Casimir bounds for Fe₈ as a triply bridged double cubane

All 8 sites are Fe³⁺ (s = 5/2). H = Σ J Sᵢ·Sⱼ over 15 bonds (model values, cm⁻¹):
J = 40 on 1–2, 1–3, 1–4, 2–3, 2–4, 3–4, 5–6, 5–7, 5–8, 6–7, 6–8, 7–8
J = 30 on 2–7, 3–6, 4–5
Bound E₀, the lowest of its 1,679,616 energies, by splitting H into solvable pieces.

Bounds are rounded outwards (lower ones down, upper ones up). Gaps, the slack and its shares come from the printed numbers.

If H is a sum of pieces, E₀ is at least the sum of their lowest eigenvalues. S(A) sums the spins on the sites A, so S(A)² = Σ s(s+1) + 2Σ Sᵢ·Sⱼ. Two such spins of sizes a and b, coupled to c (written a ⊗ b → c), have S(A)·S(B) = [c(c+1) − a(a+1) − b(b+1)]/2. Images are under the 12 symmetries generated by (3 4)(5 6), (2 3)(6 7) and (1 8)(2 5)(3 6)(4 7).

Minimizing each bond, E₀ ≥ −12×40×(5/2)×(5/2 + 1) − 3×30×(5/2)×(5/2 + 1) = −4987.5. That would need S₂·S(1,3,4,7) = −4×8.75 = −35, below its minimum −27.5.

A star is a site with some of its neighbours. A linear program shares the couplings among stars:
  15 S₂·S(1,3,4,7) ≥ −15×(5/2)×(10 + 1) = −412.5 [6 images]
  20 S₁·S(2,3,4) ≥ −20×(5/2)×(15/2 + 1) = −425; likewise S₈·S(5,6,7)
  5 S₂·S(1,3,4) ≥ −5×(5/2)×(15/2 + 1) = −106.25; likewise S₃·S(1,2,4), S₄·S(1,2,3), S₅·S(6,7,8), S₆·S(5,7,8) and S₇·S(5,6,8)
Pairs in several pieces get their full J: 20 + 15 + 5 = 40 on 1–2; 2×15 + 2×5 = 40 on 2–3; 2×15 = 30 on 2–7 (and pairs equivalent by symmetry). So E₀ ≥ −6×412.5 − 2×425 − 6×106.25 = −3962.5. No weights do better: ⟨Sᵢ·Sⱼ⟩ = −85/12 on 1–2, 1–3, 1–4, 2–3, 2–4, 3–4, 5–6, 5–7, 5–8, 6–7, 6–8, 7–8; −6.25 on 2–7, 3–6, 4–5 obeys all such inequalities at this energy. But it makes S(1,2,3,4)² = 35 + 2×(−6×85/12) = −50, below its minimum 0.

Adding triangles and tetrahedra:
  20 S(1,2,3,4)² ≥ 0; likewise S(5,6,7,8)²
  30 S₂·S₇ ≥ −30×(5/2)×(5/2 + 1) = −262.5; likewise S₃·S₆ and S₄·S₅
Subtract the squares' s(s+1) terms, 160×8.75 = 1400. So E₀ ≥ −3×262.5 − 1400 = −2187.5. Bicliques such as S(1,2)·S(3,4) gain nothing.

S(A)², S(B)² and S(A)·S(B) commute, so mixed pieces are solvable too, bonded or not:
  13.8 S₂·S(1,3,4,7) + 3.4 S(1,3,4,7)² is least at 5/2 ⊗ 5 → 5/2: 13.8×(−15) + 3.4×30 = −105 [6 images]
  −0.5 S₁·S(5,6,7) + 0.15 S(5,6,7)² is least at 5/2 ⊗ 7/2 → 6: −0.5×8.75 + 0.15×15.75 = −2.0125 [2 images]
  −6.3 S₂·S(5,6,8) + 3.15 S(5,6,8)² is least at 5/2 ⊗ 5/2 → 5: −6.3×6.25 + 3.15×8.75 = −11.8125 [6 images]
  −S(2,7)·S(3,6) + 0.6 S(2,7)² + 0.6 S(3,6)² is least at 0 ⊗ 0 → 0: 0 + 0.6×0 + 0.6×0 = 0 [3 images]
Pairs in several pieces get their full J: 13.8 + 2×6.8 + 2×6.3 = 40 on 1–2; 6.8 − 0.5 − 6.3 = 0 on 1–5; 2×13.8 + 6.8 + 6.3 + 0.3 − 1 = 40 on 2–3; 2×6.8 − 1 − 2×6.3 = 0 on 2–5; 2×13.8 + 2×1.2 = 30 on 2–7 (and pairs equivalent by symmetry). Subtract the squares' s(s+1) terms, 146.4×8.75 = 1281. So E₀ ≥ −6×105 − 2×2.0125 − 6×11.8125 − 1281 = −1985.9.

Any state's mean energy bounds E₀ from above. A collinear state with 2, 3, 5, 8 down frustrates 1–4, 2–3, 5–8, 6–7 and gives −8×250 − 3×187.5 + 4×250 = −1562.5. In a coupled state Sᵢ acts as gᵢS(A) (projection theorem), with g = 1 at first. Joining A to B adds the energy K times the product S(A)·S(B), where K = Σ J gᵢgⱼ over the bonds between them:
  Align S(1,7) to 5: g = 1/2.
  Align S(2,8) to 5: g = 1/2.
  Align S(3,5) to 5: g = 1/2.
  Align S(4,6) to 5: g = 1/2.
  S(1,7) with S(2,8), 5 ⊗ 5 → 0: product (0 − 30 − 30)/2 = −30, K = 2×40×(1/2)×(1/2) + 30×(1/2)×(1/2) = 27.5, energy −825.
  S(3,5) with S(4,6), 5 ⊗ 5 → 0: product (0 − 30 − 30)/2 = −30, K = 2×40×(1/2)×(1/2) + 2×30×(1/2)×(1/2) = 35, energy −1050.
So E₀ ≤ −825 − 1050 = −1875, with S = 0.

method | certified E₀ | relative gap to −1917.5
15 bonds | ≥ −4987.5 | 160%
+ 74 stars | ≥ −3962.5 | 107%
+ 10 triangles and tetrahedra | ≥ −2187.5 | 14%
+ 9 bicliques | ≥ −2187.5 | 14%
17 pieces as above | ≥ −1985.9 | 3.6%
best mixed pieces found (<0.1 s) | ≥ −1985.4 | 3.5%
SDP, ⟨O†O⟩ ≥ 0 for O linear in the spins (6 moments, <0.1 s) | ≥ −2187.6 | 14%
SDP, O quadratic (59 moments, <0.1 s) | ≥ −1966.3 | 2.5%
collinear | ≤ −1562.5 | 19%
coupled | ≤ −1875.0 | 2.2%
matrix-product state (80 multiplets kept, S = 1, 2 s) | ≤ −1917.5 | 0

Uncertified ⟨Sᵢ·Sⱼ⟩, averaged over images, in the matrix-product state (coupled state in brackets): −2.70 (−2.50) on 1–2, −2.54 (−2.50) on 2–3, −7.33 (−7.50) on 2–7. The last split's slack, −1917.5 + 1985.9 = 68.4, divides among its pieces by how far their means in that state (from unrounded correlations) exceed their minima:
piece | mean | minimum | share with images
13.8 S₂·S(1,3,4,7) + 3.4 S(1,3,4,7)² | −100.24 | −105 | 42%
−6.3 S₂·S(5,6,8) + 3.15 S(5,6,8)² | −7.46 | −11.8125 | 38%
−S(2,7)·S(3,6) + 0.6 S(2,7)² + 0.6 S(3,6)² | 4.3 | 0 | 19%
−0.5 S₁·S(5,6,7) + 0.15 S(5,6,7)² | −1.58 | −2.0125 | 1%